How many s, p and d electrons does Mn¹⁸⁺ have?

Mn¹⁸⁺ (nitrogen-like manganese) has 7 electrons and a fixed nucleus, with H = Σᵢ(−½∇ᵢ² − 25/rᵢ) + W (continuum, nonrelativistic, atomic units), where W sums 1/rᵢⱼ over 21 pairs. Let n count the electrons with orbital angular momentum l. Bound ⟨n⟩ in an exact ground state, of energy E.

Bounds are rounded outwards (lower ones down, upper ones up). The gap and percentages come from the printed numbers.

The Hartree–Fock determinant 1s² 2s² 2p³ ⁴S° gives E ≤ −911.8. So for any number t, a lower bound L on H + tn gives, in the ground state, t⟨n⟩ ≥ L − E ≥ L + 911.8. Smearing the 7 electrons to Gaussians of width s lowers their repulsion, and their difference from a screening charge (charges q shaped like exp(−r²/a²)) has a positive Coulomb energy. Dropping that square gives Onsager's inequality W ≥ Σᵢu(rᵢ) − D, with u(r) = maxₛ[Σq erf(r/√(a² + s²))/r − 1/(√(2π)s)] and D = ΣΣqq′/√(π(a² + a′²)). That leaves independent electrons, whose lowest levels we add up. At t = 0, (q, a) = (1.49, 0.06), (2.35, 0.15), (3.15, 0.29) gives D ≤ 111.03 (the unrounded sum of self-energies near 14.8, 14.7, 13.7 and cross terms near 24.5, 17.9, 25.6). At a few radii, with one term for each Gaussian and the smeared electron's self-energy last, adding the terms as rounded:

r | best s | u(r) | screened charge 25 − ru
0.05 | 0.051 | 18.8 + 16.2 + 12.0 − 7.8 = 39.2 | 23.0
0.1 | 0.069 | 13.1 + 14.3 + 11.5 − 5.8 = 33.1 | 21.7
0.2 | 0.11 | 7.3 + 10.2 + 10.1 − 3.6 = 24.0 | 20.2
0.5 | 0.27 | 2.95 + 4.60 + 5.83 − 1.48 = 11.90 | 19.1

Lower bounds on the filled levels of −½∇² − 25/r + u are 1s² −274.76, 2s² −56.08, 2p³ −53.62, so E ≥ −822.54 − 111.03 ≥ −933.6. That gap, 21.8 or 2.4% of the upper bound's size, gets divided by t, so t can't be small, while a large t distorts the atom.

The term tn shifts every level of one l by t, so t > 0 bounds the count from below and t < 0 from above. Each time the screening is refitted and the levels are refilled. An l that the determinant leaves empty is only lowered. The table has the best t of a round series, and, if that gives information, a smaller and a larger one.

l | t | L | count
s | 100 | −728.6 | ≥ 1.83
s | 200 | −528.6 | ≥ 1.91
s | 500 | −445.2 | ≥ 0.93
s | −15 | −993.6 | ≤ 5.46
s | −30 | −1053.6 | ≤ 4.73
s | −70 | −1313.4 | ≤ 5.74
p | 15 | −888.6 | ≥ 1.54
p | 30 | −843.6 | ≥ 2.27
p | 70 | −833.3 | ≥ 1.12
p | −100 | −1428.6 | ≤ 5.17
p | −200 | −1928.6 | ≤ 5.09
p | −500 | −3945.1 | ≤ 6.07
d | −15 | −933.6 | ≤ 1.46
d | −30 | −933.6 | ≤ 0.73
d | −70 | −1103.3 | ≤ 2.74

With the s levels raised by 200, (q, a) = (1.41, 0.061), (2.59, 0.14), (2.98, 0.28) gives D ≤ 116.12 and, per electron, the lower bounds 1s² −73.53, 2p⁵ −53.07, so H + tn ≥ −412.41 − 116.12 ≥ −528.6. Compared with t = 0, the filling has 2 more in 2p, with 2 fewer in 2s. Hence the s count is ≥ (−528.6 + 911.8)/200 ≥ 1.91.

With the p levels raised by 30, (q, a) = (1.55, 0.061), (2.72, 0.16), (2.73, 0.31) gives D ≤ 110.67 and, per electron, the lower bounds 1s² −274.83, 2s² −56.13, 2p³ −23.67, so H + tn ≥ −732.93 − 110.67 ≥ −843.6. The filling is that of t = 0. Hence the p count is ≥ (−843.6 + 911.8)/30 ≥ 2.27.

With the p levels lowered by 200, (q, a) = (1.41, 0.061), (2.59, 0.14), (2.98, 0.28) gives D ≤ 116.12 and, per electron, the lower bounds 1s² −273.53, 2p⁵ −253.07, so H + tn ≥ −1812.41 − 116.12 ≥ −1928.6. Compared with t = 0, the filling has 2 more in 2p, with 2 fewer in 2s. Hence the p count is ≤ (−1928.6 + 911.8)/(−200) ≤ 5.09.

Taking the best rows, and that each count lies between 0 and 7:

l | determinant | certified
s | 2 + 2 | 1.91 to 4.73
p | 3 | 2.27 to 5.09
d | 0 | 0.00 to 0.73

The lower bounds account for 4.18 of the 7 electrons, or 60%. The table shows a positive mean count for s and p, and leaves that open for d.